Choosing operators to bound an observable: 5 electrons in 6 orbitals of H₂B···H···SiH₃ with H1 1.21 Å from B and 2.16 Å from Si

The reacting complex H₂B···H···SiH₃, with H1 1.21 Å from B and 2.16 Å from Si, in a straight line. Bond lengths in Å: Si–H6 1.46. We keep 5 electrons in 6 localized ROHF/6-31G* orbitals of the doublet, and freeze the other 20. Filled in the mean field: 1 = σ(H1–B), 2 = σ(Si–H6). Half filled: 3 = sp(Si). Empty: 4 = p(B), 5 = σ*(Si–H6), 6 = σ*(H1–B).

Let a_p and b_p remove an up and a down electron from orbital p, and E_pq = a_p†a_q + b_p†b_q. Then H = Σ h_pq E_pq + ½ Σ (pq|rs) (E_pq E_rs − δ_qr E_ps) is defined by these rounded integrals, with h_pq = h_qp and (pq|rs) = (qp|rs) = (rs|pq). Any others are set to zero. That can drop small repulsion integrals, apart from their mean field, which we add to h. With that and the rounding, this H is only a model of the active space. Energies are in millihartree.
h11 = −1856, h22 = −1795, h33 = −1445, h44 = −1106, h55 = −1119, h66 = −975, h12 = −20, h13 = −30, h15 = −15, h16 = −167, h23 = −47, h25 = 10, h26 = 16, h35 = −65, h36 = 3, h56 = 22
(11|11) = 613, (11|22) = 182, (11|33) = 299, (11|44) = 392, (11|55) = 193, (11|66) = 573, (22|22) = 583, (22|33) = 304, (22|44) = 134, (22|55) = 488, (22|66) = 179, (33|33) = 395, (33|44) = 202, (33|55) = 314, (33|66) = 286, (44|44) = 481, (44|55) = 140, (44|66) = 401, (55|55) = 460, (55|66) = 189, (66|66) = 580
(13|13) = 37, (14|14) = 30, (16|16) = 134, (23|23) = 23, (25|25) = 112, (26|26) = 2, (34|34) = 4, (35|35) = 27, (36|36) = 24, (46|46) = 27, (56|56) = 2
(11|12) = −3, (11|13) = −67, (11|15) = 3, (11|16) = 82, (11|23) = 24, (11|25) = 18, (11|26) = −2, (11|36) = 41, (11|56) = −2, (22|13) = 31, (22|15) = 8, (22|16) = 18, (22|23) = −26, (22|25) = −79, (22|26) = −3, (22|35) = 46, (22|36) = −36, (22|56) = −11, (33|12) = 6, (33|13) = 38, (33|16) = 38, (33|23) = 28, (33|25) = 37, (33|26) = −8, (33|35) = 2, (33|36) = −29, (33|56) = −2, (44|12) = −3, (44|13) = −62, (44|15) = 2, (44|16) = −57, (44|23) = 13, (44|25) = 9, (44|36) = 59, (44|56) = −2, (55|13) = 33, (55|15) = 4, (55|16) = 21, (55|23) = −20, (55|25) = −65, (55|26) = −2, (55|35) = 26, (55|36) = −37, (55|56) = −6, (66|12) = −3, (66|13) = −60, (66|15) = 3, (66|16) = 85, (66|23) = 22, (66|25) = 17, (66|26) = −2, (66|36) = 42, (66|56) = −2
(12|13) = 4, (12|16) = 2, (12|23) = 3, (12|25) = 4, (12|35) = 2, (12|36) = −2, (13|16) = 18, (13|23) = 5, (13|25) = 6, (13|26) = −2, (13|36) = −22, (14|34) = −11, (14|46) = −25, (15|25) = −2, (15|35) = 5, (16|23) = 5, (16|25) = 4, (16|26) = −3, (16|36) = −24, (23|25) = 26, (23|26) = −5, (23|35) = 7, (23|56) = −3, (25|26) = −5, (25|35) = −19, (25|36) = −6, (25|56) = 3, (26|35) = −3, (26|36) = 2, (34|46) = 10, (35|56) = −7

E₀ is the lowest energy of this finite-basis H for 5 electrons with total spin 1/2. ⟨H⟩ is linear in the moments γ_pq = ⟨E_pq⟩ and Γ(pq|rs) = ⟨E_pq E_rs⟩ − δ_qr γ_ps, the spin-free one- and two-electron reduced density matrices (RDMs). As H is real, we can take the state to be real, with γ_pq = γ_qp and Γ(pq|rs) = Γ(rs|pq) = Γ(qp|sr). Minimizing ⟨H⟩ over all values of the moments that meet a chosen set of necessary conditions is a semidefinite program, and gives a lower bound (the variational 2-RDM method, or bootstrap).

Our operators are the excitations E_pq, the triplet excitations M_pq = √6 b_p†a_q, the singlet pairs S_pq = b_q a_p + b_p a_q, the triplet pairs T_pq = √6 a_q a_p, the hole pairs S† and T†, and c_p = √2 a_p and c†. The square roots only clear fractions. Averaging a state over all directions of its spin leaves γ and Γ unchanged, so we always do so, for trial states too. Then γ and Γ determine the averages of our operators' products. Normal ordering gives
⟨E_pq†E_rs⟩ = δ_pr γ_qs + Γ(qp|rs)
⟨M_pq†M_rs⟩ = 3δ_pr γ_qs − Γ(qp|rs) − 2Γ(qs|rp)
⟨S_pq†S_rs⟩ = Γ(pr|qs) + Γ(ps|qr)
⟨T_pq†T_rs⟩ = Γ(pr|qs) − Γ(ps|qr)
For holes, add 2δ_pq w_rs + 2δ_rs w_pq − δ_ps w_rq − δ_rq w_ps to each Γ(pq|rs), where w = δ − γ.

The N-representability conditions that we impose are:
- Sum rules, two for the number of electrons and one for the total spin: Σ γ_pp = 5, Σ_r Γ(pq|rr) = 4γ_pq and Σ Γ(pq|qp) = −4.
- Box bounds: 0 ≤ γ_pp ≤ 2, 0 ≤ Γ(pp|qq) ≤ 4, and any other γ is within ±1 and Γ within ±2.
- ⟨A†A⟩ ≥ 0 for each single operator A above.
- The square O†O has ⟨O†O⟩ ≥ 0 for every real combination O of the operators in a chosen basis, so that their moment matrix ⟨A†B⟩ is positive semidefinite. It has a block for each type of operator, and the constant 1 counts as type E. Complete blocks give the P (S, T), Q (S†, T†) and G (E, M) conditions.

This H is small enough to diagonalize, so we do that first. To make a trial state, we take the main kets of the exact lowest state, and optimize and round their amplitudes. This trial state, which we don't normalize, gives an upper bound. In its kets, pq creates the singlet pair a_p†b_q† + a_q†b_p†, pp creates a_p†b_p†, and a lone p creates a_p†.
ψ = 200|11 22 3⟩ − 17|11 55 3⟩ − 16|22 66 3⟩ + 6|13 22 6⟩ − 6|22 44 3⟩ + 5|11 33 5⟩ − 4|11 55 2⟩ − 4|22 66 1⟩ − 3|11 23 5⟩ + 3|16 22 3⟩ + 3|22 33 6⟩ − 3|22 44 1⟩ − |11 25 3⟩ + |16 33 2⟩ + |25 33 1⟩ + |55 66 3⟩
Its energy is U ≈ −5701.421, and its correlation energy, counted from its first ket, is 24. The orbitals hold 1.98, 1.98, 1.00, 0.00, 0.02 and 0.02 electrons. By the gap we mean U minus the lower bound, and by a gain or loss a rise or fall of the lower bound. We also solve with complete blocks beforehand, and use that bound and E₀ to judge our progress and decide when to stop.

We want to bound X = 0.5Γ(55|55) in the lowest state with this number and spin. It is the probability that orbital 5 holds two electrons, and is 0.0075 in ψ. That lowest state has ⟨H⟩ ≤ U, so we add that to the conditions, and find the least and the greatest X that they allow. We start from 93 operators, add 10 by a greedy search for the energy's bound, and drop 43 that add little to it. That gives this basis:
Block E: all but E24, E31, E32, E33, E41, E42, E45, E46, E53, E54 and E63
Block M: M11, M12, M15, M16, M21, M22, M23, M25, M33, M35, M36, M44, M51, M52, M55, M61, M62, M66
Block S: S11, S16, S22, S33, S36, S44, S55, S66
Block S†: S11†, S12†, S16†, S22†, S33†, S44†, S55†, S66†

We first find the interval that complete blocks allow, so that we can stop if ours gets nearly as narrow. At each step we look for single operators or groups of up to three that would rule out the solution at either end, and shortlist them by cheap estimates that use ψ. We try each candidate by solving for both ends again, and keep the one that narrows the interval most per operator. Those that we show or work through are picked afterwards: the winner, the best for each end and for the energy, and a sample that favours the better ones. We give each with the lowest eigenvalue that its block would have at each end's solution, and with what it would gain for the energy's own lower bound. The ends are rounded outwards, and their rises and falls follow from the rounded ends. Choices are made before rounding, and ties or very near ties are broken arbitrarily. Gains, losses and computed bounds follow from the rounded gaps, so a very small gain or loss shows as zero. Moments, matrix entries, weights and other diagnostics are each rounded from unrounded values, so they can disagree in the last digits, or show as zero when small. Numbers are computed in floating point unless they are called proved. Proved bounds are also rounded outwards, and the proof rounds U up. By the minimizer we mean the optimal moments, taken near their analytic centre if they aren't unique.

Step 1. Now 0.0000 ≤ X ≤ 0.0526, and the gap is 16.35. We try 23 candidates, and show 10.
The solution with the greatest X has Γ(16|36) = 0.16 (0.02 in ψ; coefficient −48 in ⟨H⟩, counting every term with this moment), Γ(15|35) = −0.18 (0.00 in ψ; coefficient 10 in ⟨H⟩), Γ(11|33) = 1.88, Γ(13|31) = −0.91, Γ(55|55) = 0.11, Γ(56|56) = 0.01 and Γ(66|66) = 0.02. For O = S66 − 0.6 S55 − 0.5 S13,
⟨O†O⟩ = 2Γ(66|66) + 0.72Γ(55|55) + 0.25[Γ(11|33) + Γ(13|31)] − 2.4Γ(56|56) − 2Γ(16|36) + 1.2Γ(15|35) = 0.04 + 0.08 + 0.24 − 0.02 − 0.32 − 0.22 = −0.20, against 0.25 in ψ.
add | eigenvalue at the least X | at the greatest | rise of the least X | fall of the greatest | gain for the energy
E24 | −0.030 | −0.083 | 0.0000 | 0.0000 | 0.01
E32 | −0.067 | −0.14 | 0.0000 | 0.0036 | 1.84
E53 | −0.032 | −0.090 | 0.0000 | 0.0040 | 0.53
E63 | −0.057 | −0.13 | 0.0000 | 0.0072 | 3.87
M13 | −0.10 | −0.12 | 0.0000 | 0.0037 | 2.15
S13 | −0.27 | −0.26 | 0.0000 | 0.0114 | 6.09
S23 | −0.026 | −0.17 | 0.0000 | 0.0009 | 0.19
S36† | −0.029 | −0.013 | 0.0000 | 0.0004 | 0.21
T16, T23, T36 | −0.064 | −0.071 | 0.0000 | 0.0025 | 1.37
T16, T36 | −0.063 | −0.052 | 0.0000 | 0.0025 | 1.36
We keep S13, which takes a singlet pair from σ(H1–B) and sp(Si).

Step 2. Now 0.0000 ≤ X ≤ 0.0412, and the gap is 10.26. We try 23 candidates, and show 9.
The solution with the greatest X has Γ(23|36) = 0.38 (0.00 in ψ; coefficient 0 in ⟨H⟩), γ22 = 1.93, γ26 = 0.01, γ66 = 0.02, Γ(23|32) = −0.93 and Γ(36|63) = 0.01. For O = E36 − 0.4 E32,
⟨O†O⟩ = [γ66 + Γ(36|63)] + 0.16[γ22 + Γ(23|32)] − 0.8[γ26 + Γ(23|36)] = 0.030 + 0.160 − 0.312 = −0.122, against 0.17 in ψ.
add | at the least | at the greatest | rise | fall | energy
E31 | −0.019 | −0.024 | 0.0000 | 0.0022 | 1.14
E32 | −0.081 | −0.17 | 0.0001 | 0.0035 | 1.72
E41 | −0.0049 | −0.0049 | 0.0000 | 0.0005 | 0.22
M32 | −0.10 | −0.10 | 0.0000 | 0.0021 | 1.19
M63 | −0.026 | −0.053 | 0.0000 | 0.0008 | 0.33
S23 | −0.049 | −0.19 | 0.0000 | 0.0012 | 0.18
S23†, S36† | −0.051 | −0.13 | 0.0000 | 0.0012 | 0.35
S35† | −0.10 | −0.067 | 0.0000 | 0.0025 | 0.98
T13†, T23†, T36† | −0.026 | −0.0082 | 0.0000 | 0.0000 | 0.01
We keep E32, which moves an electron from σ(Si–H6) to sp(Si).

Step 3. Now 0.0001 ≤ X ≤ 0.0377, and the gap is 8.54. We try 24 candidates, and show 8.
The solution with the greatest X has Γ(25|35) = 0.154 (0.02 in ψ; coefficient −38 in ⟨H⟩), Γ(25|25) = −0.300 (−0.17 in ψ; coefficient 112 in ⟨H⟩), Γ(25|52) = −0.023 (−0.001 in ψ; coefficient 112 in ⟨H⟩), γ22 = 1.95, γ23 = 0.04, γ33 = 0.97, γ55 = 0.076, Γ(25|53) = −0.02 and Γ(35|53) = −0.03. For O = E25 − 0.2 E53 + 0.16 E52,
⟨O†O⟩ = [γ55 + Γ(25|52)] + 0.04[γ33 + Γ(35|53)] + 0.0256[γ22 + Γ(25|52)] − 0.4Γ(25|35) + 0.32Γ(25|25) − 0.064[γ23 + Γ(25|53)] = 0.053 + 0.038 + 0.049 − 0.062 − 0.096 − 0.001 = −0.019, against 0.044 in ψ.
add | at the least | at the greatest | rise | fall | energy
E41 | −0.0042 | −0.0049 | 0.0000 | 0.0003 | 0.22
E53 | −0.011 | −0.044 | 0.0001 | 0.0049 | 1.03
E63 | −0.018 | −0.020 | 0.0001 | 0.0023 | 1.09
S23 | −0.030 | −0.077 | 0.0002 | 0.0017 | 0.83
T24, T46 | −0.018 | −0.076 | 0.0000 | 0.0000 | 0.00
T34, T46 | −0.014 | −0.0091 | 0.0000 | 0.0001 | 0.07
T23†, T25† | 0.0083 | −0.010 | 0.0000 | 0.0003 | 0.00
T23†, T25†, T35† | 0.0077 | −0.012 | 0.0000 | 0.0004 | 0.00
We keep E53, which moves an electron from sp(Si) to σ*(Si–H6).

Step 4. Now 0.0002 ≤ X ≤ 0.0328, and the gap is 7.51. We try 22 candidates, and show 8.
The solution with the greatest X has Γ(14|41) = −0.0067 (0.000 in ψ; coefficient 30 in ⟨H⟩), Γ(14|14) = −0.096 (−0.06 in ψ; coefficient 30 in ⟨H⟩), γ11 = 1.98 and γ44 = 0.0074. For O = E14 + 0.05 E41,
⟨O†O⟩ = [γ44 + Γ(14|41)] + 0.0025[γ11 + Γ(14|41)] + 0.1Γ(14|14) = 0.0007 + 0.0049 − 0.0096 = −0.0040, against 0.0011 in ψ.
add | at the least | at the greatest | rise | fall | energy
E24 | −0.0092 | −0.035 | 0.0000 | 0.0000 | 0.00
E31 | −0.016 | −0.021 | 0.0002 | 0.0020 | 0.99
E41 | −0.0041 | −0.0048 | 0.0000 | 0.0004 | 0.23
E63 | −0.018 | −0.020 | 0.0002 | 0.0019 | 1.01
M13 | −0.0070 | −0.044 | 0.0000 | 0.0005 | 0.36
M31 | −0.0090 | −0.013 | 0.0000 | 0.0009 | 0.45
S36† | −0.014 | −0.014 | 0.0000 | 0.0006 | 0.33
T34, T46 | −0.013 | −0.013 | 0.0000 | 0.0003 | 0.08
We keep E31, which moves an electron from σ(H1–B) to sp(Si).

Step 5. Now 0.0004 ≤ X ≤ 0.0308, and the gap is 6.52. We try 22 candidates, and show 6.
The solution with the greatest X has Γ(13|36) = 0.11 (0.05 in ψ; coefficient −44 in ⟨H⟩) and γ33 = 0.985 (1.000 in ψ). For A = E13, B = E26 and C = E63,
⟨A†A⟩ = γ33 + Γ(13|31) = 0.0132
⟨A†B⟩ = Γ(13|62) = 0.0015, ⟨B†B⟩ = γ66 + Γ(26|62) = 0.0043
⟨A†C⟩ = Γ(13|36) = 0.106, ⟨B†C⟩ = Γ(26|36) = −0.033, ⟨C†C⟩ = γ33 + Γ(36|63) = 0.99
So O = A − 0.9B − 0.14C has ⟨O†O⟩ = −0.0046, against 0.016 in ψ.
add | at the least | at the greatest | rise | fall | energy
E24 | −0.020 | −0.039 | 0.0000 | 0.0001 | 0.01
E63 | −0.016 | −0.023 | 0.0003 | 0.0027 | 1.33
S25 | −0.00011 | −0.020 | 0.0000 | 0.0006 | 0.11
S13†, S35†, S36† | −0.029 | −0.047 | 0.0002 | 0.0021 | 0.67
S13†, S36† | −0.017 | −0.035 | 0.0001 | 0.0011 | 0.40
T24, T46 | −0.012 | −0.033 | 0.0000 | 0.0000 | 0.00
We keep E63, which moves an electron from sp(Si) to σ*(H1–B).

Step 6. Now 0.0007 ≤ X ≤ 0.0281, and the gap is 5.19. We try 24 candidates, and show 9.
The solution with the greatest X has Γ(25|25) = −0.29 (−0.17 in ψ; coefficient 112 in ⟨H⟩) and Γ(22|22) = 1.94 (1.98 in ψ). For A = S22†, B = S13†, C = S33† and D = S55†,
⟨A†A⟩ = 4 − 4γ22 + 2Γ(22|22) = 0.086
⟨A†B⟩ = 2Γ(12|32) = 0.006, ⟨B†B⟩ = 2 − γ11 − γ33 + Γ(11|33) + Γ(13|31) = 0.025
⟨A†C⟩ = 2Γ(23|23) = −0.006, ⟨B†C⟩ = −2γ13 + 2Γ(13|33) = −0.024, ⟨C†C⟩ = 4 − 4γ33 + 2Γ(33|33) = 0.044
⟨A†D⟩ = 2Γ(25|25) = −0.575, ⟨B†D⟩ = 2Γ(15|35) = −0.147, ⟨C†D⟩ = 2Γ(35|35) = −0.008, ⟨D†D⟩ = 4 − 4γ55 + 2Γ(55|55) = 3.88
So O = A + 0.8B + 0.5C + 0.2D has ⟨O†O⟩ = −0.026, against 0.059 in ψ.
add | at the least | at the greatest | rise | fall | energy
M32 | −0.012 | −0.012 | 0.0002 | 0.0006 | 0.41
M56 | −0.0017 | −0.052 | 0.0000 | 0.0003 | 0.06
S12 | −0.00029 | −0.00036 | 0.0000 | 0.0000 | 0.01
S23 | −0.010 | −0.014 | 0.0004 | 0.0004 | 0.28
S13† | −0.0048 | −0.015 | 0.0000 | 0.0002 | 0.05
S13†, S35†, S36† | −0.023 | −0.035 | 0.0003 | 0.0018 | 0.58
S35† | −0.015 | −0.020 | 0.0001 | 0.0011 | 0.26
S36† | −0.0078 | −0.0068 | 0.0001 | 0.0005 | 0.25
T15, T16, T36 | −0.0027 | −0.0018 | 0.0000 | 0.0001 | 0.04
We keep S35†, which puts a singlet pair into sp(Si) and σ*(Si–H6).

Step 7. Now 0.0008 ≤ X ≤ 0.0270, and the gap is 4.93. We try 25 candidates, and show 10.
The solution with the least X has Γ(16|63) = −0.0038 (−0.0022 in ψ; coefficient −48 in ⟨H⟩) and Γ(11|66) = 0.0014 (0.0022 in ψ). For A = T16, B = T36 and C = T35,
⟨A†A⟩ = Γ(11|66) − Γ(16|61) = 0.00255
⟨A†B⟩ = Γ(13|66) − Γ(16|63) = 0.0085, ⟨B†B⟩ = Γ(33|66) − Γ(36|63) = 0.0254
⟨A†C⟩ = Γ(13|65) − Γ(15|63) = −0.0011, ⟨B†C⟩ = Γ(33|56) − Γ(35|63) = 0.0007, ⟨C†C⟩ = Γ(33|55) − Γ(35|53) = 0.005
So O = A − 0.3B + 0.2C has ⟨O†O⟩ = −0.00059, against 0.0030 in ψ.
add | at the least | at the greatest | rise | fall | energy
E41 | −0.0030 | −0.0036 | 0.0001 | 0.0003 | 0.10
M13 | −0.0089 | −0.021 | 0.0002 | 0.0004 | 0.30
M31 | −0.0038 | −0.0047 | 0.0002 | 0.0006 | 0.27
S23 | −0.011 | −0.013 | 0.0005 | 0.0004 | 0.25
S23, S56 | −0.019 | −0.041 | 0.0005 | 0.0006 | 0.33
S25 | −0.00054 | −0.012 | 0.0001 | 0.0002 | 0.04
S13† | −0.0033 | −0.0086 | 0.0001 | 0.0001 | 0.06
T15, T16, T36 | −0.0018 | −0.0012 | 0.0001 | 0.0000 | 0.04
T16, T35, T36 | −0.00057 | −0.0012 | 0.0000 | 0.0000 | 0.02
T25†, T26† | 0.0030 | −0.0052 | 0.0000 | 0.0002 | 0.00
We keep S23, which takes a singlet pair from σ(Si–H6) and sp(Si).

Step 8. Now 0.0013 ≤ X ≤ 0.0266, and the gap is 4.68. We try 27 candidates, and show 11.
The solution with the greatest X has Γ(11|22) = 3.88 (3.93 in ψ) and γ13 = 0.026 (0.003 in ψ; coefficient −60 in ⟨H⟩). For A = S12†, B = S33† and C = S13†,
⟨A†A⟩ = 2 − γ11 − γ22 + Γ(11|22) + Γ(12|21) = 0.0075
⟨A†B⟩ = 2Γ(13|23) = −0.0148, ⟨B†B⟩ = 4 − 4γ33 + 2Γ(33|33) = 0.032
⟨A†C⟩ = −γ23 + Γ(11|23) + Γ(12|31) = −0.0014, ⟨B†C⟩ = −2γ13 + 2Γ(13|33) = −0.0168, ⟨C†C⟩ = 2 − γ11 − γ33 + Γ(11|33) + Γ(13|31) = 0.022
So O = A + 0.7B + 0.5C has ⟨O†O⟩ = −0.0052, against 0.0015 in ψ.
add | at the least | at the greatest | rise | fall | energy
E24 | −0.0065 | −0.011 | 0.0000 | 0.0000 | 0.00
M13 | −0.010 | −0.024 | 0.0001 | 0.0004 | 0.29
M31 | −0.0034 | −0.0043 | 0.0002 | 0.0005 | 0.27
M63 | −0.0027 | −0.0044 | 0.0001 | 0.0003 | 0.18
M65 | −0.0056 | −0.025 | 0.0000 | 0.0002 | 0.09
S13† | −0.0031 | −0.0055 | 0.0000 | 0.0000 | 0.06
S36† | −0.0077 | −0.0057 | 0.0001 | 0.0005 | 0.28
S56† | −0.00037 | −0.0012 | 0.0000 | 0.0000 | 0.01
T16, T35, T36 | −0.0021 | −0.0013 | 0.0000 | 0.0000 | 0.01
T16, T36 | −0.00045 | −0.0013 | 0.0000 | 0.0000 | 0.00
T24, T46 | −0.0046 | −0.0060 | 0.0000 | 0.0000 | 0.00
We keep M31, which moves an electron from σ(H1–B) to sp(Si) and flips its spin.

Step 9. Now 0.0015 ≤ X ≤ 0.0261, and the gap is 4.41. We try 26 candidates, and show 10.
The solution with the least X has Γ(24|46) = −0.011 (0.000 in ψ; coefficient 0 in ⟨H⟩), γ44 = 0.005, Γ(24|42) = −0.003 and Γ(46|64) = −0.002. For O = E24 + E64,
⟨O†O⟩ = [γ44 + Γ(24|42)] + [γ44 + Γ(46|64)] + 2Γ(24|46) = 0.0020 + 0.0030 − 0.0220 = −0.0170, against 0.0022 in ψ.
add | at the least | at the greatest | rise | fall | energy
E24 | −0.0092 | −0.013 | 0.0000 | 0.0000 | 0.00
E45 | −0.019 | −0.00029 | 0.0000 | 0.0000 | 0.00
M13 | −0.012 | −0.028 | 0.0001 | 0.0005 | 0.28
M34, M45 | −0.050 | 0 | 0.0000 | 0.0000 | 0.00
M63 | −0.0033 | −0.0053 | 0.0001 | 0.0006 | 0.27
S12 | −0.00046 | −0.00044 | 0.0000 | 0.0000 | 0.01
S25 | −0.0025 | −0.013 | 0.0000 | 0.0003 | 0.06
T16, T36 | −0.0015 | −0.0026 | 0.0000 | 0.0001 | 0.03
T24, T46 | −0.0056 | −0.0080 | 0.0000 | 0.0000 | 0.00
T25†, T26† | 0.0043 | −0.0053 | 0.0000 | 0.0003 | 0.01
We keep M63, which moves an electron from sp(Si) to σ*(H1–B) and flips its spin.

Step 10. Now 0.0016 ≤ X ≤ 0.0255, and the gap is 4.14. We try 25 candidates, and show 6.
The solution with the least X has Γ(34|54) = 0.019 (0.000 in ψ; coefficient 0 in ⟨H⟩), γ44 = 0.006, γ55 = 0.005, Γ(33|44) = 0.002, Γ(34|43) = −0.002, Γ(44|55) = 0.003 and Γ(45|54) = −0.003. For O = M34 + M45,
⟨O†O⟩ = [3γ44 − 2Γ(33|44) − Γ(34|43)] + [3γ55 − 2Γ(44|55) − Γ(45|54)] − 6Γ(34|54) = 0.016 + 0.012 − 0.114 = −0.086, against 0.052 in ψ.
add | at the least | at the greatest | rise | fall | energy
E46 | −0.0012 | −0.0010 | 0.0000 | 0.0000 | 0.02
M13 | −0.013 | −0.027 | 0.0002 | 0.0006 | 0.32
M32 | −0.0048 | −0.0066 | 0.0001 | 0.0003 | 0.23
M34, M45 | −0.045 | 0 | 0.0000 | 0.0000 | 0.00
M65 | −0.0064 | −0.024 | 0.0000 | 0.0002 | 0.08
T23†, T25†, T26† | −0.0010 | −0.0082 | 0.0000 | 0.0004 | 0.03
We keep M13, which moves an electron from sp(Si) to σ(H1–B) and flips its spin.

Step 11. Now 0.0018 ≤ X ≤ 0.0249, and the gap is 3.82. We try 24 candidates, and show 10.
The solution with the least X has Γ(34|54) = 0.030 (0.000 in ψ; coefficient 0 in ⟨H⟩), Γ(33|55) = 0.01, Γ(35|53) = 0.00 and Γ(44|44) = 0.004. For O = S35 − S44,
⟨O†O⟩ = [Γ(33|55) + Γ(35|53)] + 2Γ(44|44) − 4Γ(34|54) = 0.010 + 0.008 − 0.120 = −0.102, against 0.013 in ψ.
add | at the least | at the greatest | rise | fall | energy
M32 | −0.0048 | −0.0058 | 0.0001 | 0.0002 | 0.21
M53 | −0.00068 | −0.0085 | 0.0000 | 0.0003 | 0.05
M56 | −0.0043 | −0.054 | 0.0000 | 0.0002 | 0.11
M65 | −0.0079 | −0.026 | 0.0000 | 0.0002 | 0.08
S35 | −0.059 | −0.020 | 0.0000 | 0.0000 | 0.01
S56 | −0.0050 | −0.036 | 0.0000 | 0.0002 | 0.08
S36† | −0.0085 | −0.0063 | 0.0001 | 0.0002 | 0.12
S56† | −0.00029 | −0.0012 | 0.0000 | 0.0000 | 0.02
T25, T26 | −0.0012 | −0.0090 | 0.0000 | 0.0000 | 0.07
T25†, T26† | 0.0025 | −0.0059 | 0.0000 | 0.0002 | 0.01
We keep M32, which moves an electron from σ(Si–H6) to sp(Si) and flips its spin.

Step 12. Now 0.0019 ≤ X ≤ 0.0247, and the gap is 3.61. We try 26 candidates, and show 7.
The solution with the least X has Γ(34|54) = 0.07 (0.00 in ψ; coefficient 0 in ⟨H⟩) and Γ(45|54) = −0.004 (0.000 in ψ; coefficient 0 in ⟨H⟩). For A = E54 and B = E43,
⟨A†A⟩ = γ44 + Γ(45|54) = 0.0005
⟨A†B⟩ = Γ(34|54) = 0.067, ⟨B†B⟩ = γ33 + Γ(34|43) = 1.00
So O = A − 0.07B has ⟨O†O⟩ = −0.0040, against 0.0071 in ψ.
add | at the least | at the greatest | rise | fall | energy
E46 | −0.00039 | −0.00092 | 0.0000 | 0.0000 | 0.01
E54 | −0.0040 | −0.00062 | 0.0000 | 0.0000 | 0.00
M26 | −0.0068 | −0.026 | 0.0000 | 0.0002 | 0.07
M53 | −0.00064 | −0.0089 | 0.0000 | 0.0007 | 0.15
S26 | −0.00047 | −0.0055 | 0.0000 | 0.0001 | 0.01
S25†, S26† | −0.0012 | −0.017 | 0.0000 | 0.0006 | 0.08
S36† | −0.0092 | −0.0081 | 0.0001 | 0.0003 | 0.12
We keep M53, which moves an electron from sp(Si) to σ*(Si–H6) and flips its spin.

Step 13. Now 0.0019 ≤ X ≤ 0.0240, and the gap is 3.46. We try 25 candidates, and show 9.
The solution with the greatest X has Γ(23|53) = −0.008 (0.000 in ψ; coefficient 14 in ⟨H⟩), Γ(22|55) = 0.009, Γ(25|52) = −0.004 and Γ(33|33) = 0.000. For O = S33 + 0.9 S25,
⟨O†O⟩ = 2Γ(33|33) + 0.81[Γ(22|55) + Γ(25|52)] + 3.6Γ(23|53) = 0.000 + 0.004 − 0.029 = −0.025, against 0.0059 in ψ.
add | at the least | at the greatest | rise | fall | energy
E41 | −0.0026 | −0.0034 | 0.0001 | 0.0004 | 0.12
E45 | −0.069 | −0.015 | 0.0000 | 0.0000 | 0.00
E54 | −0.0047 | −0.0010 | 0.0000 | 0.0000 | 0.00
S12 | −0.00021 | −0.00049 | 0.0000 | 0.0000 | 0.01
S25 | −0.0010 | −0.017 | 0.0000 | 0.0006 | 0.06
S26 | −0.00047 | −0.0056 | 0.0000 | 0.0001 | 0.01
S25†, S26† | −0.0012 | −0.019 | 0.0000 | 0.0010 | 0.10
S36† | −0.0095 | −0.010 | 0.0001 | 0.0004 | 0.10
T25, T26 | −0.0014 | −0.0080 | 0.0000 | 0.0000 | 0.05
We keep S25, which takes a singlet pair from σ(Si–H6) and σ*(Si–H6).

Step 14. Now 0.0019 ≤ X ≤ 0.0234, and the gap is 3.40. We try 22 candidates, and show 7.
The solution with the greatest X has Γ(34|46) = 0.0043 (0.000 in ψ; coefficient 20 in ⟨H⟩), Γ(46|46) = 0.0078 (0.0053 in ψ; coefficient 27 in ⟨H⟩), γ44 = 0.0053, γ66 = 0.017, Γ(34|43) = −0.0002, Γ(34|64) = 0.0016 and Γ(46|64) = −0.0011. For O = E64 − 0.6 E34 − 0.4 E46,
⟨O†O⟩ = [γ44 + Γ(46|64)] + 0.36[γ44 + Γ(34|43)] + 0.16[γ66 + Γ(46|64)] − 1.2Γ(34|46) − 0.8Γ(46|46) + 0.48Γ(34|64) = 0.0042 + 0.0018 + 0.0025 − 0.0052 − 0.0062 + 0.0008 = −0.0021, against 0.0014 in ψ.
add | at the least | at the greatest | rise | fall | energy
E41 | −0.0026 | −0.0035 | 0.0001 | 0.0004 | 0.11
E46 | −0.00029 | −0.0015 | 0.0000 | 0.0000 | 0.00
S12 | −0.00026 | −0.00030 | 0.0000 | 0.0000 | 0.00
S56 | −0.0078 | −0.040 | 0.0000 | 0.0003 | 0.10
S13†, S36† | −0.012 | −0.022 | 0.0001 | 0.0008 | 0.21
S36† | −0.0091 | −0.0086 | 0.0001 | 0.0003 | 0.10
S56† | −0.00020 | −0.00063 | 0.0000 | 0.0000 | 0.00
We keep E41, which moves an electron from σ(H1–B) to p(B).

Step 15. Now 0.0020 ≤ X ≤ 0.0230, and the gap is 3.29. We try 23 candidates, and show 7.
The solution with the least X has Γ(13|44) = 0.005 (0.001 in ψ; coefficient −124 in ⟨H⟩) and Γ(33|44) = 0.0000 (0.0018 in ψ). For A = T34 and B = T14,
⟨A†A⟩ = Γ(33|44) − Γ(34|43) = 0.0001
⟨A†B⟩ = Γ(13|44) − Γ(14|43) = 0.0061, ⟨B†B⟩ = Γ(11|44) − Γ(14|41) = 0.007
So O = A − 0.6B has ⟨O†O⟩ = −0.0047, against 0.0013 in ψ.
add | at the least | at the greatest | rise | fall | energy
E45 | −0.000013 | −0.022 | 0.0000 | 0.0000 | 0.00
S36† | −0.0077 | −0.0084 | 0.0000 | 0.0003 | 0.10
M65 | −0.0080 | −0.032 | 0.0000 | 0.0003 | 0.10
S56 | −0.010 | −0.041 | 0.0000 | 0.0004 | 0.13
S13†, S36† | −0.010 | −0.020 | 0.0001 | 0.0006 | 0.15
T14, T34 | −0.0036 | −0.0043 | 0.0000 | 0.0000 | 0.06
T23†, T25†, T26† | −0.0016 | −0.0082 | 0.0000 | 0.0004 | 0.07
We keep S36†, which puts a singlet pair into sp(Si) and σ*(H1–B).

Step 16. Now 0.0020 ≤ X ≤ 0.0227, and the gap is 3.19. We try 24 candidates, and show 10.
The solution with the greatest X has Γ(55|56) = −0.025 (0.000 in ψ; coefficient −12 in ⟨H⟩), Γ(25|25) = −0.27 (−0.17 in ψ; coefficient 112 in ⟨H⟩), Γ(22|22) = 1.96, Γ(25|26) = 0.03, Γ(55|55) = 0.045, Γ(55|66) = 0.005 and Γ(56|65) = −0.003. For O = S56 + 0.8 S55 + 0.1 S22,
⟨O†O⟩ = [Γ(55|66) + Γ(56|65)] + 1.28Γ(55|55) + 0.02Γ(22|22) + 3.2Γ(55|56) + 0.4Γ(25|26) + 0.32Γ(25|25) = 0.002 + 0.058 + 0.039 − 0.080 + 0.012 − 0.086 = −0.055, against 0.0053 in ψ.
add | at the least | at the greatest | rise | fall | energy
E42 | −0.00013 | −0.00034 | 0.0000 | 0.0000 | 0.00
E45 | −0.0093 | −0.0090 | 0.0000 | 0.0000 | 0.00
S26 | −0.0015 | −0.017 | 0.0001 | 0.0003 | 0.08
S35 | −0.025 | −0.057 | 0.0001 | 0.0001 | 0.02
S56 | −0.010 | −0.047 | 0.0001 | 0.0004 | 0.12
S23†, S25† | −0.0046 | −0.019 | 0.0001 | 0.0006 | 0.04
S25† | −0.0021 | −0.0071 | 0.0000 | 0.0003 | 0.00
S56† | −0.00050 | −0.00086 | 0.0001 | 0.0001 | 0.01
T13†, T25†, T26† | 0.0006 | −0.0091 | 0.0000 | 0.0003 | 0.03
T23†, T25†, T26† | −0.0012 | −0.0081 | 0.0001 | 0.0003 | 0.05
We keep S56, which takes a singlet pair from σ*(Si–H6) and σ*(H1–B).

Step 17. Now 0.0021 ≤ X ≤ 0.0223, and the gap is 3.07. We try 21 candidates, and show 9.
The solution with the greatest X has Γ(11|22) = 3.89 (3.93 in ψ) and γ13 = 0.014 (0.003 in ψ; coefficient −60 in ⟨H⟩). For A = S12†, B = S13† and C = S33†,
⟨A†A⟩ = 2 − γ11 − γ22 + Γ(11|22) + Γ(12|21) = 0.008
⟨A†B⟩ = −γ23 + Γ(11|23) + Γ(12|31) = 0, ⟨B†B⟩ = 2 − γ11 − γ33 + Γ(11|33) + Γ(13|31) = 0.021
⟨A†C⟩ = 2Γ(13|23) = −0.0143, ⟨B†C⟩ = −2γ13 + 2Γ(13|33) = −0.0236, ⟨C†C⟩ = 4 − 4γ33 + 2Γ(33|33) = 0.037
So O = A + 0.8B + 0.8C has ⟨O†O⟩ = −0.0080, against 0.0034 in ψ.
add | at the least | at the greatest | rise | fall | energy
E42 | −0.00021 | −0.00068 | 0.0000 | 0.0000 | 0.01
M65 | −0.0029 | −0.00040 | 0.0000 | 0.0000 | 0.02
S12 | −0.0011 | −0.0030 | 0.0000 | 0.0000 | 0.02
S26 | −0.00092 | −0.00061 | 0.0000 | 0.0000 | 0.01
S35 | −0.010 | −0.019 | 0.0000 | 0.0002 | 0.04
S13† | −0.0045 | −0.014 | 0.0000 | 0.0003 | 0.07
S25† | −0.0019 | −0.0054 | 0.0000 | 0.0002 | 0.01
S56† | −0.00055 | −0.0015 | 0.0000 | 0.0001 | 0.02
T14, T34, T45 | −0.0036 | −0.0084 | 0.0000 | 0.0001 | 0.06
We keep S13†, which puts a singlet pair into σ(H1–B) and sp(Si).

Step 18. Now 0.0021 ≤ X ≤ 0.0220, and the gap is 3.00. We try 22 candidates, and show 6.
The solution with the greatest X has γ55 = 0.044 (0.016 in ψ) and γ13 = 0.015 (0.003 in ψ; coefficient −60 in ⟨H⟩). For A = S25†, B = S13† and C = S33†,
⟨A†A⟩ = 2 − γ22 − γ55 + Γ(22|55) + Γ(25|52) = 0
⟨A†B⟩ = Γ(12|35) + Γ(15|32) = −0.008, ⟨B†B⟩ = 2 − γ11 − γ33 + Γ(11|33) + Γ(13|31) = 0.020
⟨A†C⟩ = 2Γ(23|53) = −0.006, ⟨B†C⟩ = −2γ13 + 2Γ(13|33) = −0.020, ⟨C†C⟩ = 4 − 4γ33 + 2Γ(33|33) = 0.036
So O = A + 0.6B + 0.4C has ⟨O†O⟩ = −0.011, against 0.0038 in ψ.
add | at the least | at the greatest | rise | fall | energy
E46 | −0.0014 | −0.0019 | 0.0000 | 0.0000 | 0.02
S26 | −0.0010 | −0.0020 | 0.0000 | 0.0000 | 0.01
S25† | −0.0023 | −0.010 | 0.0000 | 0.0003 | 0.02
S35 | −0.023 | −0.020 | 0.0001 | 0.0002 | 0.04
S23† | −0.0032 | −0.0072 | 0.0000 | 0.0001 | 0.02
T16, T36 | −0.00060 | −0.0030 | 0.0000 | 0.0002 | 0.03
We keep S25†, which puts a singlet pair into σ(Si–H6) and σ*(Si–H6).

Step 19. Now 0.0021 ≤ X ≤ 0.0217, and the gap is 2.984. We try 22 candidates, and show 9.
The solution with the greatest X has γ55 = 0.044 (0.016 in ψ) and Γ(22|35) = −0.018 (0.000 in ψ; coefficient 92 in ⟨H⟩). For A = S25†, B = S23† and C = S33†,
⟨A†A⟩ = 2 − γ22 − γ55 + Γ(22|55) + Γ(25|52) = 0.0002
⟨A†B⟩ = −γ35 + Γ(22|35) + Γ(23|52) = −0.0043, ⟨B†B⟩ = 2 − γ22 − γ33 + Γ(22|33) + Γ(23|32) = 0.018
⟨A†C⟩ = 2Γ(23|53) = −0.0020, ⟨B†C⟩ = −2γ23 + 2Γ(23|33) = −0.009, ⟨C†C⟩ = 4 − 4γ33 + 2Γ(33|33) = 0.027
So O = A + 0.3B + 0.2C has ⟨O†O⟩ = −0.0016, against 0.00036 in ψ.
add | at the least | at the greatest | rise | fall | energy
E24 | −0.00039 | −0.0020 | 0.0000 | 0.0000 | 0.000
E54 | −0.0018 | −0.00088 | 0.0000 | 0.0000 | 0.003
M56 | −0.0013 | −0.0041 | 0.0000 | 0.0001 | 0.015
S26 | −0.0010 | −0.0019 | 0.0000 | 0.0001 | 0.008
S35 | −0.025 | −0.015 | 0.0001 | 0.0002 | 0.045
S23† | −0.0034 | −0.0075 | 0.0000 | 0.0005 | 0.043
S26† | −0.00071 | −0.000055 | 0.0000 | 0.0000 | 0.006
S56† | −0.00050 | −0.0012 | 0.0000 | 0.0001 | 0.012
T16, T25 | −0.00055 | −0.010 | 0.0000 | 0.0001 | 0.025
We keep S23†, which puts a singlet pair into σ(Si–H6) and sp(Si).

Step 20. Now 0.0021 ≤ X ≤ 0.0212, and the gap is 2.941. We try 22 candidates, and show 9.
The solution with the greatest X has Γ(34|54) = −0.012 (0.000 in ψ; coefficient 0 in ⟨H⟩), Γ(35|53) = −0.033 (−0.008 in ψ; coefficient 27 in ⟨H⟩), Γ(33|55) = 0.037 and Γ(44|44) = 0.004. For O = S35 + 0.9 S44,
⟨O†O⟩ = [Γ(33|55) + Γ(35|53)] + 1.62Γ(44|44) + 3.6Γ(34|54) = 0.004 + 0.006 − 0.043 = −0.033, against 0.012 in ψ.
add | at the least | at the greatest | rise | fall | energy
M34, M45 | −0.012 | 0 | 0.0000 | 0.0000 | 0.000
S35 | −0.018 | −0.029 | 0.0001 | 0.0000 | 0.048
M65 | −0.0031 | −0.0032 | 0.0001 | 0.0000 | 0.012
S12 | −0.00034 | −0.00030 | 0.0000 | 0.0000 | 0.009
S56† | −0.00054 | −0.0014 | 0.0000 | 0.0000 | 0.013
T14, T34 | −0.0028 | −0.0042 | 0.0000 | 0.0000 | 0.047
T14, T34, T46 | −0.0045 | −0.0087 | 0.0001 | 0.0002 | 0.099
T16, T25 | −0.00081 | −0.010 | 0.0000 | 0.0000 | 0.027
T16, T36 | −0.00070 | −0.0028 | 0.0000 | 0.0001 | 0.032
We keep S35, which takes a singlet pair from sp(Si) and σ*(Si–H6).

Step 21. Now 0.0022 ≤ X ≤ 0.0212, and the gap is 2.893. We try 22 candidates, and show 7.
The solution with the greatest X has Γ(55|55) = 0.042 (0.015 in ψ). For A = M55, B = M56 and C = M35,
⟨A†A⟩ = 3γ55 − 3Γ(55|55) = 0.0013
⟨A†B⟩ = 3γ56 − 3Γ(55|56) = 0.0099, ⟨B†B⟩ = 3γ66 − 2Γ(55|66) − Γ(56|65) = 0.026
⟨A†C⟩ = −3Γ(35|55) = −0.008, ⟨B†C⟩ = −3Γ(35|65) = 0.010, ⟨C†C⟩ = 3γ55 − 2Γ(33|55) − Γ(35|53) = 0.08
So O = A − 0.4B + 0.1C has ⟨O†O⟩ = −0.0041, against 0.0095 in ψ.
add | at the least | at the greatest | rise | fall | energy
E45 | −0.000006 | −0.000001 | 0.0000 | 0.0000 | 0.000
E46 | −0.0018 | −0.0014 | 0.0000 | 0.0001 | 0.022
M56 | −0.0010 | −0.0060 | 0.0000 | 0.0001 | 0.026
S14, S34, S46 | −0.0034 | −0.0054 | 0.0001 | 0.0005 | 0.144
S15 | −0.0020 | −0.00041 | 0.0000 | 0.0000 | 0.010
S15† | −0.000070 | −0.00066 | 0.0000 | 0.0001 | 0.004
T16†, T25† | 0.0033 | −0.0084 | 0.0000 | 0.0001 | 0.011
We keep S14, S34 and S46.

We have added 23 operators. We stop here to keep the program small. A greedy search for the energy's bound, in which we allow larger groups, would have added E31, E32, E41, E46, E53, E63, M13, M26, M31, M32, M53, M63, S13, S14, S23, S25, S34, S35, S46, S56, S13†, S35† and S36† instead.
basis | least X | greatest X | energy's gap
chosen for X | 0.0023 | 0.0207 | 2.749
chosen for the energy | 0.0024 | 0.0211 | 2.709
complete | 0.0026 | 0.0193 | 2.360

For a proof, we bound H + fX from below with our basis, where 1/|f| is about the multiplier of the energy condition at each end. The certificates, rounded to rational numbers and verified in exact arithmetic, prove that in every state with this number and spin:
⟨H⟩ + 1200X ≥ −5698.64, so ⟨H⟩ ≤ −5701.42 gives X ≥ 0.0023.
⟨H⟩ − 410X ≥ −5709.88, so ⟨H⟩ ≤ −5701.42 gives X ≤ 0.0207.
So we have proved 0.0023 ≤ X ≤ 0.0207 in the lowest state of this H with this number and spin. The exact state from our earlier diagonalization has X ≈ 0.0080.